The hyperfine ground state of an organic triplet with 6 nuclei

A spin 1, S₁, has H = Σ A S₁·I (model values, MHz) with 2 × ¹H (I = 1/2, A = 60), 2 × ¹H (I = 1/2, A = 20) and 2 × ¹H (I = 1/2, A = 12). Bound the lowest energy E₀.

Bounds are rounded outwards (lower ones down, upper ones up), term by term in the sums for δ. Errors come from the printed bounds.

E₀ is at least the sum of the minima of H's parts, and for spins a ≤ b a dot product lies between −a(b+1) and ab. Nucleus by nucleus, E₀ ≥ −2×60×(1/2)×(1 + 1) − 2×20×(1/2)×(1 + 1) − 2×12×(1/2)×(1 + 1) = −184.

Call the groups' total spins S₂ to S₄. A star of bonds has no sign problem, so by Perron–Frobenius the ground state has each at its largest size, K = 2×1/2 = 1 for S₂, 2×1/2 = 1 for S₃ and 2×1/2 = 1 for S₄. Lieb–Mattis gives its total spin, S = |1 + 1 + 1 − 1| = 2. The collinear state gives E₀ ≤ −1×(60×1 + 20×1 + 12×1) = −92, and group by group E₀ ≥ −60×1×(1 + 1) − 20×1×(1 + 1) − 12×1×(1 + 1) = −184.

Slice the couplings into nested layers, each with one coupling to a sum of spins S(…):
  40 S₁·S₂ ≥ −40×1×(1 + 1) = −80
  8 S₁·S(2,3) ≥ −8×1×(2 + 1) = −24
  12 S₁·S(2,3,4) ≥ −12×1×(3 + 1) = −48
So E₀ ≥ −152.

Split S₁ into 2 spins 1/2, and minimize each alone. For spin 1/2 and A > 0 the ground state has every group up and the central spin down, mixed with single flip-flops. Its energy is −ΣAK/2 − δ, where the secular equation reads δ = Σ A²K/(2ΣAK + 2δ − A). Here 2ΣAK = 184 and A²K = 60²×1 = 3600, 20²×1 = 400, 12²×1 = 144. The right side falls with δ, so upper and lower bounds alternate, starting from half the largest A:
  δ ≤ 30 gives δ ≥ 3600/184 + 400/224 + 144/232 ≥ 19.56 + 1.78 + 0.62 = 21.96
  δ ≥ 21.96 gives δ ≤ 3600/167.92 + 400/207.92 + 144/215.92 ≤ 21.44 + 1.93 + 0.67 = 24.04
  δ ≤ 24.04 gives δ ≥ 3600/172.08 + 400/212.08 + 144/220.08 ≥ 20.92 + 1.886 + 0.654 = 23.46
  δ ≥ 23.46 gives δ ≤ 3600/170.92 + 400/210.92 + 144/218.92 ≤ 21.063 + 1.897 + 0.658 = 23.618
So E₀ ≥ −2×(184/4 + 23.618) = −139.236.

From above, couple spins of sizes a and b to c (a ⊗ b → c), step by step. In a coupled state Sᵢ acts as gᵢS(X) (projection theorem), with g = 1 at first. Joining X to Y adds the energy G times the product S(X)·S(Y), where G = Σ A gᵢgⱼ over the bonds between them:
  Align S(2,3) to 2: g = 1/2.
  S₁ with S(2,3), 1 ⊗ 2 → 1: product (2 − 2 − 6)/2 = −3, G = 60×(1/2) + 20×(1/2) = 40, energy −120; g scales by (2 − 3)/2 = −1/2 and 3/2.
  S(1,2,3) with S₄, 1 ⊗ 1 → 2: product (6 − 2 − 2)/2 = 1, G = 12×(−1/2) = −6, energy −6.
So E₀ ≤ −120 − 6 = −126, with S = 2.

Diagonalizing 10 states certifies −136.11 ≤ E₀ ≤ −136.10 MHz. Measured from the upper end, and relative to the 44.1 that it gains below the collinear state, the errors are 109% for nuclei, 109% for groups, 36% for layers, 7.1% for δ and 23% for the coupled state. At total Sᶻ = 2, ⟨Sᶻ⟩ ≈ −0.510 for S₁, 0.582 for S₂, 0.946 for S₃ and 0.982 for S₄.